A Coulomb centre in an anisotropic trap

(a) A particle in three dimensions has H = p₁² + p₂² + p₃² − 4/r + x²/16 + y² + 4z², with ħ = 1 and momenta p₁, p₂, p₃ along x, y, z. Enclose its lowest energy E₀.
(b) As in (a), with H = p₁² + p₂² + p₃² − 4/r + x²/16 + 4y² + 4z².

Bounds are rounded outwards (lower ones down, upper ones up). Gaps and percentages come from the rounded numbers as printed.

(a) Split the coefficient of pᵢ² as sᵢ² + tᵢ². Expanding Σ‖(sᵢ∂ᵢ + κxᵢ/r)ψ‖² ≥ 0 gives Σsᵢ²pᵢ² ≥ (κ/r)Σsᵢ(1 − xᵢ²/r²) − κ², and the last sum is at least that of the two smallest sᵢ, so κ can be set to cancel the Coulomb term. The rest of each kinetic term goes to the trap, as t²p² + w²x² ≥ tw.

All of the kinetic energy: s = (1, 1, 1) needs κ = 4/(1 + 1) = 2, so E₀ ≥ −4.

One share for all axes: s = (24/25, 24/25, 24/25) leaves t = (7/25, 7/25, 7/25), and needs κ = 4/(24/25 + 24/25) = 25/12, so E₀ ≥ −625/144 + 7/100 + 7/25 + 14/25 = −12349/3600 > −3.44.

A share for each axis: s = (24/25, 24/25, 12/13) leaves t = (7/25, 7/25, 5/13), and needs κ = 4/(12/13 + 24/25) = 325/153, so E₀ ≥ −105625/23409 + 7/100 + 7/25 + 10/13 > −3.40.

A radial state sees the averages over the axes, (−∇² + V) with V = 27r²/16 − 4/r; call the bracket's lowest level ε. The state ψ = e^(−ar) has ⟨rⁿ⁺¹⟩/⟨rⁿ⟩ = (n + 3)/(2a), and kinetic energy a². So ⟨−∇² + V⟩ = a² + 81/(16a²) − 4a, which has a minimum near a = 2.38, and a = 5/2 gives ε ≤ 25/4 + 81/100 − 10 = −147/50 = −2.94. Hence E₀ ≤ ε ≤ −147/50 = −2.94.

So −3.40 ≤ E₀ ≤ −2.94, a gap of 8.6% of the kinetic energy (5.32). Numerically (uncertified) E₀ ≈ −3.090. On the same scale the lower bounds −4.00, −3.44 and −3.40 miss it by 17%, 6.6% and 5.8%, and the upper by 2.8%.

(b) All of the kinetic energy: s = (1, 1, 1) needs κ = 4/(1 + 1) = 2, so E₀ ≥ −4.

One share for all axes: s = (12/13, 12/13, 12/13) leaves t = (5/13, 5/13, 5/13), and needs κ = 4/(12/13 + 12/13) = 13/6, so E₀ ≥ −169/36 + 5/52 + 10/13 + 10/13 = −358/117 > −3.06.

A radial state sees the averages over the axes, (−∇² + V) with V = 43r²/16 − 4/r; call the bracket's lowest level ε. Take ψ = (1 + 2r)φ with φ = e^(−7r/2), so that ψ′/φ = −7r − 3/2. Averaging over the normalized φ², ⟨rⁿ⁺¹⟩/⟨rⁿ⟩ = (n + 3)/7, so ⟨1/r⟩ = 7/2, ⟨r⟩ = 3/7, ⟨r²⟩ = 12/49, ⟨r³⟩ = 60/343 and ⟨r⁴⟩ = 360/2401. Then
  norm = ⟨4r² + 4r + 1⟩ = 48/49 + 12/7 + 1 = 181/49
  kinetic = ⟨49r² + 21r + 9/4⟩ = 12 + 9 + 9/4 = 93/4
  potential = ⟨43r⁴/4 + 43r³/4 + 43r²/16 − 16r − 16 − 4/r⟩ = 3870/2401 + 645/343 + 129/196 − 48/7 − 16 − 14 = −314115/9604
and ε ≤ (93/4 − 314115/9604)/(181/49) < −2.56. Hence E₀ ≤ ε ≤ −45411/17738 < −2.56.

So −3.06 ≤ E₀ ≤ −2.56, a gap of 8.5% of the kinetic energy (5.88). Numerically (uncertified) E₀ ≈ −2.638. On the same scale the lower bounds −4.00 and −3.06 miss it by 23% and 7.2%, and the upper by 1.3%.